Ground-state energy in 11 dimensions of matter with the Riesz repulsion 1/r¹³

Identical classical particles lie in 11 dimensions at mean density 1, with the pair energy v(r) = 1/r¹³. Bound e₀, the infimum of the energy per particle e over all periodic configurations, with any cell and any number of particles in it.

Bounds are rounded outwards (lower ones down, upper ones up). Gaps come from the printed bounds.

The potential is a mixture of Gaussians, v = ∫ exp(−τr²) dμ with dμ = τ^(11/2) dτ/Γ(13/2). Each is positive and has a positive transform, so it contributes at least the larger of 0 and [(π/τ)^(11/2) − 1]/2. So split v at τ = π into the narrow part s = Γ(13/2, πr²)/(Γ(13/2) r¹³) and the wide part w, with ŵ(k) = ∫₀^π (π/τ)^(11/2) exp(−π²k²/τ) dμ. Poisson summation gives
e = b + ½ Σ n s(r) + ½ Σ m ŵ(k),
where n is the mean number of partners at distance r, m ≥ 0 is the Bragg intensity at |k| > 0 (1 for each reciprocal vector of a lattice), and transforms use exp(−2πik·x). Both sums are nonnegative, as in Onsager's argument, so e₀ ≥ b = [ŵ(0) − w(0)]/2 ≈ (5.919087 − 0.910629)/2, which rounds down to 2.50422.

The lowest six of 10 crystals, with both sums taken over all shells and their tails bounded:
crystal | first two r (n) | ½ Σ n s | first two k (m) | ½ Σ m ŵ | e, at most
A₁₁⁺⁴ | 1.433 (132), 1.52 (440) | 0.644 | 1.396 (132), 1.612 (990) | 0.197 | 3.346
A₁₁⁺³ | 1.396 (132), 1.612 (990) | 0.679 | 1.433 (132), 1.52 (440) | 0.195 | 3.379
D₁₁⁺ | 1.414 (220), 1.658 (1024) | 0.727 | 1.414 (220), 1.658 (1024) | 0.206 | 3.438
A₁₁⁺⁶ | 1.357 (132), 1.487 (132) | 0.929 | 1.345 (132), 1.648 (924) | 0.238 | 3.672
A₁₁⁺² | 1.345 (132), 1.648 (924) | 0.964 | 1.357 (132), 1.487 (132) | 0.237 | 3.706
D₁₁ | 1.328 (220), 1.878 (5302) | 1.705 | 1.065 (22), 1.506 (220) | 0.445 | 4.655

The sums can't both be small. For any radial Schwartz function g, Σ n g(r) − Σ m ĝ(k) = ĝ(0) − g(0), so g ≤ s and ĝ ≥ −ŵ give Cohn and Kumar's bound e₀ ≥ b + [ĝ(0) − g(0)]/2. One shell, the same in r and k, satisfies this identity for every cubic in x = πr² times e⁻ˣ if 8x² − 90x + 195 = 0 and n = m = eˣ/((4/11)x − 1). The larger root is x = 8.320, so r = 1.6274 and n = 2028. A cubic can thus gain at most (2028/2)(0.0003850 + 0.0001420), which rounds up to 0.535. With x = πr² and y = πk², the transform takes x, x², x³ times e⁻ˣ to 5.5 − y, 35.75 − 13y + y², 268.125 − 146.25y + 22.5y² − y³ times e⁻ʸ. So
g = (0.24 + 0.0346x + 0.104x² − 0.0107x³) e⁻ˣ has
ĝ = (1.2793625 + 0.178275y − 0.13675y² + 0.0107y³) e⁻ʸ.
Interval arithmetic proves both inequalities for this pair, which gains 0.51968125: e₀ ≥ 3.02.

Optimized polynomials, verified in the same way. Gaps are relative to the upper bound. The shells (uncertified) are the first with a weight over 0.001 in the relaxed optimum, the cheapest n, m ≥ 0 that obey Poisson's formula to that degree. No configuration need have them.
degree | r (n) | k (m) | lower bound | gap | seconds
3 | 1.627 (2028) | 1.627 (2028) | 3.038 | 9.2% | 0.1
7 | 1.567 (1186), 2.191 (3.42×10⁴) | 1.567 (1186), 2.191 (3.42×10⁴) | 3.160 | 5.6% | 0.1
11 | 1.552 (1038), 2.12 (2.03×10⁴) | 1.552 (1038), 2.119 (2.03×10⁴) | 3.189 | 4.7% | 0.1
19 | 1.548 (991), 2.093 (1.65×10⁴) | 1.548 (991), 2.093 (1.65×10⁴) | 3.199 | 4.4% | 0.2
31 | 1.547 (986), 2.089 (1.60×10⁴) | 1.547 (986), 2.089 (1.60×10⁴) | 3.200 | 4.4% | 0.2
So 3.200 ≤ e₀ ≤ 3.346.

On the A₁₁⁺⁴ crystal, the slack n (s − g)/2 or m (ŵ + ĝ)/2 of the last g is shared as 29.4% at r = 1.433, 2.4% at r = 1.52, 18.2% at r = 1.755, 34.9% at k = 1.396, 7.4% at k = 1.612, 3.4% at k = 1.974 and 4.3% farther out.